Completing the square for a three-term power-law potential in three dimensions

(a) A particle in three dimensions has H = −∇² + V with V = r²/4 + r − 4/r (ħ²/2m = 1). E₀ is its lowest energy. Bound E₀ from below by factorizing H, and from above by a trial state.
(b) E₀ is its lowest energy with angular momentum ℓ = 2. The rest is as in (a).
(c) E₀ is its lowest energy with angular momentum ℓ = 3. The rest is as in (a).

Bounds are rounded outwards (lower ones down, upper ones up). Gaps, and the percentages by which bounds miss, come from the rounded numbers as printed.

(a) The ground state has no node, so work among radial states. Here ∇²ψ = ψ″ + 2ψ′/r, with weight r².

For real W(r), integrating ‖ψ′ + Wψ‖² by parts gives H = A†A + U, with A = d/dr + W and U = V + div W − W², where div W = W′ + 2W/r (it is enough to treat ψ that vanish near r = 0). As A†A ≥ 0, E₀ ≥ inf U, and a number lies under U if the difference can be written with no negative term.

With W = a, U = r²/4 + r − a² + (2a − 4)/r, and inf U is largest near a = 2.14. For W = 11/5,
  div W = 22/(5r) and W² = 121/25
  U = r²/4 + r − 121/25 + 2/(5r)
  r(U + 349/100) = r³/4 + r² − 27r/20 + 2/5 = (r − 3/5)²(r/4 + 2/5) + (9/10)(r − 8/15)² ≥ 0
so E₀ ≥ −349/100 = −3.49.

With W = br + a, U = (1/4 − b²)r² + (1 − 2ab)r + 3b − a² + (2a − 4)/r, and inf U is largest near a = 2.00 and b = 0.304. For W = 3r/10 + 2,
  div W = 9/10 + 4/r and W² = 9r²/100 + 6r/5 + 4
  U = 4r²/25 − r/5 − 31/10
  U + 253/80 = 4r²/25 − r/5 + 1/16 = (4/25)(r − 5/8)² ≥ 0
so E₀ ≥ −253/80 = −3.1625.

Upper bound. The mean energy of any trial state is at least E₀. The state ψ = e^(−ar) has ⟨rⁿ⁺¹⟩/⟨rⁿ⟩ = (n + 3)/(2a), and kinetic energy a². So ⟨H⟩ = a² + 3/(4a²) + 3/(2a) − 4a, which has a minimum near a = 2.22, and a = 9/4 gives E₀ ≤ 81/16 + 4/27 + 2/3 − 9 = −1349/432 < −3.1226.

A more flexible state does better. Take ψ = (1 + 14r/15)φ with φ = e^(−14r/5), so that ψ′/φ = −196r/75 − 28/15. Averaging over the normalized φ², ⟨rⁿ⁺¹⟩/⟨rⁿ⟩ = 5(n + 3)/28, so ⟨1/r⟩ = 14/5, ⟨r⟩ = 15/28, ⟨r²⟩ = 75/196, ⟨r³⟩ = 1875/5488 and ⟨r⁴⟩ = 28125/76832. Then
  norm = ⟨196r²/225 + 28r/15 + 1⟩ = 1/3 + 1 + 1 = 7/3
  kinetic = ⟨38416r²/5625 + 10976r/1125 + 784/225⟩ = 196/75 + 392/75 + 784/225 = 2548/225
  potential = ⟨49r⁴/225 + 301r³/225 + 127r²/60 − 559r/225 − 112/15 − 4/r⟩ = 125/1568 + 1075/2352 + 635/784 − 559/420 − 112/15 − 56/5 = −20889/1120
and E₀ ≤ (2548/225 − 20889/1120)/(7/3) < −3.1399.

So −3.1625 ≤ E₀ ≤ −3.1399, a gap of 0.46% of the kinetic energy (4.88). Numerically (uncertified) E₀ ≈ −3.14135. On the same scale the lower bounds −3.4900 and −3.1625 miss it by 7.1% and 0.43%, and the upper bounds −3.1226 and −3.1399 by 0.38% and 0.030%. In the numerical state, and for the last W, ⟨A†A⟩ makes up 1% of E₀ + 253/80 and ⟨U + 253/80⟩ the other 99%.

(b) Writing ψ = r²Yf(r), with Y a spherical harmonic, makes f a radial function in 7 dimensions, with ∇²f = f″ + 6f′/r and weight r⁶.

For real W(r), integrating ‖f′ + Wf‖² by parts gives H = A†A + U, with A = d/dr + W and U = V + div W − W², where div W = W′ + 6W/r (it is enough to treat f that vanish near r = 0).

With W = a, U = r²/4 + r − a² + (6a − 4)/r, and inf U is largest near a = 1.68. For W = 3/2,
  div W = 9/r and W² = 9/4
  U = r²/4 + r − 9/4 + 5/r
  r(U − 55/18) = r³/4 + r² − 191r/36 + 5 = (r − 5/3)²(r/4 + 9/5) + r²/30 ≥ 0
so E₀ ≥ 55/18 > 3.055.

With W = br + a, U = (1/4 − b²)r² + (1 − 2ab)r + 7b − a² + (6a − 4)/r, and inf U is largest near a = 0.782 and b = 0.500. For W = r/2 + 4/5,
  div W = 7/2 + 24/(5r) and W² = r²/4 + 4r/5 + 16/25
  U = r/5 + 143/50 + 4/(5r)
  r(U − 183/50) = r²/5 − 4r/5 + 4/5 = (1/5)(r − 2)² ≥ 0
so E₀ ≥ 183/50 = 3.66.

Upper bound. The state f = e^(−a²r²/2) has ⟨rⁿ⁺²⟩/⟨rⁿ⟩ = (n + 7)/(2a²) and ⟨r⟩ = 16/(5√π·a), and kinetic energy 7a²/2. So ⟨H⟩ = 7a²/2 + 7/(8a²) + 16/(5√π·a) − 64a/(15√π), which has a minimum near a = 0.939, and a = 9/10 gives E₀ ≤ 567/200 + 175/162 + 32/(9√π) − 96/(25√π) < 3.755.

So 3.660 ≤ E₀ ≤ 3.755, a gap of 3.1% of the kinetic energy (3.11). Numerically (uncertified) E₀ ≈ 3.7065. On the same scale the lower bounds 3.055 and 3.660 miss it by 21% and 1.5%, and the upper by 1.6%. In the numerical state, and for the last W, ⟨A†A⟩ makes up 2% of E₀ − 183/50 and ⟨U − 183/50⟩ the other 98%.

(c) Writing ψ = r³Yf(r), with Y a spherical harmonic, makes f a radial function in 9 dimensions, with ∇²f = f″ + 8f′/r and weight r⁸.

For real W(r), integrating ‖f′ + Wf‖² by parts gives H = A†A + U, with A = d/dr + W and U = V + div W − W², where div W = W′ + 8W/r (it is enough to treat f that vanish near r = 0).

With W = a, U = r²/4 + r − a² + (8a − 4)/r, and inf U is largest near a = 1.80. For W = 2,
  div W = 16/r and W² = 4
  U = r²/4 + r − 4 + 12/r
  r(U − 29/6) = r³/4 + r² − 53r/6 + 12 = (r − 7/3)²(r/4 + 95/48) + (3/16)(r − 23/9)² ≥ 0
so E₀ ≥ 29/6 > 4.833.

With W = br + a, U = (1/4 − b²)r² + (1 − 2ab)r + 9b − a² + (8a − 4)/r, and inf U is largest near a = 0.691 and b = 0.500. For W = r/2 + 7/10,
  div W = 9/2 + 28/(5r) and W² = r²/4 + 7r/10 + 49/100
  U = 3r/10 + 401/100 + 8/(5r)
  r(U − 1079/200) = 3r²/10 − 277r/200 + 8/5 = (3/10)(r − 277/120)² + 71/48000 ≥ 0
so E₀ ≥ 1079/200 = 5.395.

Upper bound. The state f = e^(−a²r²/2) has ⟨rⁿ⁺²⟩/⟨rⁿ⟩ = (n + 9)/(2a²) and ⟨r⟩ = 128/(35√π·a), and kinetic energy 9a²/2. So ⟨H⟩ = 9a²/2 + 9/(8a²) + 128/(35√π·a) − 128a/(35√π), which has a minimum near a = 0.884, and a = 7/8 gives E₀ ≤ 441/128 + 72/49 + 1024/(245√π) − 16/(5√π) < 5.468.

A more flexible state does better. Take f = (1 − r/6)φ with φ = r² e^(−5r/2), so that f′/φ = 5r/12 − 3 + 2/r. Averaging over the normalized φ², ⟨rⁿ⁺¹⟩/⟨rⁿ⟩ = (n + 13)/5, so ⟨1/r²⟩ = 25/132, ⟨1/r⟩ = 5/12, ⟨r⟩ = 13/5, ⟨r²⟩ = 182/25, ⟨r³⟩ = 546/25 and ⟨r⁴⟩ = 8736/125. Then
  norm = ⟨r²/36 − r/3 + 1⟩ = 91/450 − 13/15 + 1 = 151/450
  kinetic = ⟨25r²/144 − 5r/2 + 32/3 − 12/r + 4/r²⟩ = 91/72 − 13/2 + 32/3 − 5 + 25/33 = 941/792
  potential = ⟨r⁴/144 − r³/18 − r²/12 + 8r/9 + 4/3 − 4/r⟩ = 182/375 − 91/75 − 91/150 + 104/45 + 4/3 − 5/3 = 1447/2250
and E₀ ≤ (941/792 + 1447/2250)/(151/450) < 5.458.

So 5.395 ≤ E₀ ≤ 5.458, a gap of 1.8% of the kinetic energy (3.53). Numerically (uncertified) E₀ ≈ 5.4487. On the same scale the lower bounds 4.833 and 5.395 miss it by 17% and 1.5%, and the upper bounds 5.468 and 5.458 by 0.55% and 0.26%. In the numerical state, and for the last W, ⟨A†A⟩ makes up 2% of E₀ − 1079/200 and ⟨U − 1079/200⟩ the other 98%.